First stop band for sound in a laminate of four layers

Longitudinal waves cross an infinite laminate of period 1, obeying −(p u′)′ = λ w u with λ = (2πν)². Its layers have thicknesses d = 0.2, 0.1, 0.1 and 0.6, moduli p = 4, 1, 2 and 1, and densities w = 5, 8, 5 and 1.5. Bound the frequencies ν₁ and ν₂ at the edges of the first gap.

Bounds are rounded outwards (lower ones down, upper ones up). Percentages come from the printed numbers, and those after “at least” are rounded down.

The edges are the two lowest antiperiodic eigenvalues λⱼ = 1/xⱼ, and by Hadamard's theorem the period's transfer matrix has (2 + tr T)/4 = Π(1 − λxⱼ). A layer with r = d/p, m = wd and φ² = λrm multiplies (u, pu′) by [[cos φ, r sin φ/φ], [−λm sin φ/φ, cos φ]]. The running product T is a power series with exact rational coefficients, shown here cut short and rounded:

through layer | r | m | T₁₁ | T₁₂ | T₂₁ | T₂₂
1 | 0.05 | 1 | 1 − 0.025λ + 0.00010417λ² | 0.05 − 0.00041667λ | −λ + 0.0083333λ² | 1 − 0.025λ + 0.00010417λ²
2 | 0.1 | 0.8 | 1 − 0.165λ + 0.0035375λ² | 0.15 − 0.00625λ | −1.8λ + 0.079λ² | 1 − 0.105λ + 0.0022375λ²
3 | 0.05 | 0.5 | 1 − 0.2675λ + 0.0099510λ² | 0.2 − 0.013583λ | −2.3λ + 0.18608λ² | 1 − 0.1925λ + 0.0070135λ²
4 | 0.6 | 0.9 | 1 − 1.9175λ + 0.33018λ² | 0.8 − 0.23708λ | −3.2λ + 1.1288λ² | 1 − 0.6425λ + 0.099564λ²

The full, unrounded product has
(2 + tr T)/4 ≈ 1 − 0.64 λ + 0.1074349 λ² − 0.007140110 λ³ + 0.0002520000 λ⁴ − 5.508454×10⁻⁶ λ⁵ + …

The xⱼ are the Green's operator's eigenvalues, all positive, and Newton's identities give its traces sₙ = Σ xⱼⁿ:
s₁ = Σr Σm/4 = 0.8×3.2/4 = 0.64
s₂ ≈ 0.64 s₁ − 0.1074349 × 2 ≈ 0.1947302
s₃ ≈ 0.64 s₂ − 0.1074349 s₁ + 0.007140110 × 3 ≈ 0.07728932
s₄ ≈ 0.64 s₃ − 0.1074349 s₂ + 0.007140110 s₁ − 0.0002520000 × 4 ≈ 0.03210602
s₅ ≈ 0.64 s₄ − 0.1074349 s₃ + 0.007140110 s₂ − 0.0002520000 s₁ + 5.508454×10⁻⁶ × 5 ≈ 0.01350094

Since x₁ ≤ s₁, ν₁ ≥ 0.198 (Lyapunov, Krein). The ratio sₙ/sₙ₋₁ bounds x₁ from below, being a weighted mean of the xⱼ. Likewise the roots of (s₃ − xs₂)(s₅ − xs₄) = (s₄ − xs₃)² are Ritz values, and bound x₁ and x₂ from below. From these s₂ to s₅, x² − 0.530182x + 0.0455575 ≈ 0, so x₁ ≥ 0.42230 and x₂ ≥ 0.107. Each leaves less of s₅ for the other: x₁⁵ + x₂⁵ ≤ s₅, with x₂ ≤ x₁, gives x₁ ≤ 0.42266 and x₂ ≤ 0.148. The exact traces confirm all four. Without rounding, in terms of ν = 1/(2π√x), and ending at other traces, against a true gap of about 0.21155 (uncertified, from the roots of 2 + tr T):

last trace | ν₁ | ν₂ | share of the gap proved
1 | ≥ 0.198 | ≥ 0.281 | none
2 | [0.239, 0.289] | ≥ 0.284 | none
3 | [0.2438, 0.2527] | ≥ 0.321 | 32.3%
4 | [0.2446, 0.2461] | [0.361, 0.664] | 54.3%
5 | [0.244810, 0.244911] | [0.414, 0.485] | 79.9%
6 | [0.2448311, 0.2448375] | [0.443, 0.462] | 93.7%
7 | [0.2448326, 0.2448331] | [0.4531, 0.4576] | 98.4%
8 | [0.2448327, 0.2448328] | [0.4555, 0.4567] | 99.6%
9 | [0.2448327, 0.2448328] | [0.45619, 0.45645] | 99.9%

Nine traces take 25 ms and forbid 0.2448328 < ν < 0.45619, a band 60% as wide as its central frequency. By their upper bounds, the two edges supply at least 66% and 18% of s₁, and 97% and 2.3% of s₃. The travel time is Σ√(rm) ≈ 0.224 + 0.283 + 0.158 + 0.735, so Bragg's condition gives ν ≈ 0.357, inside the gap.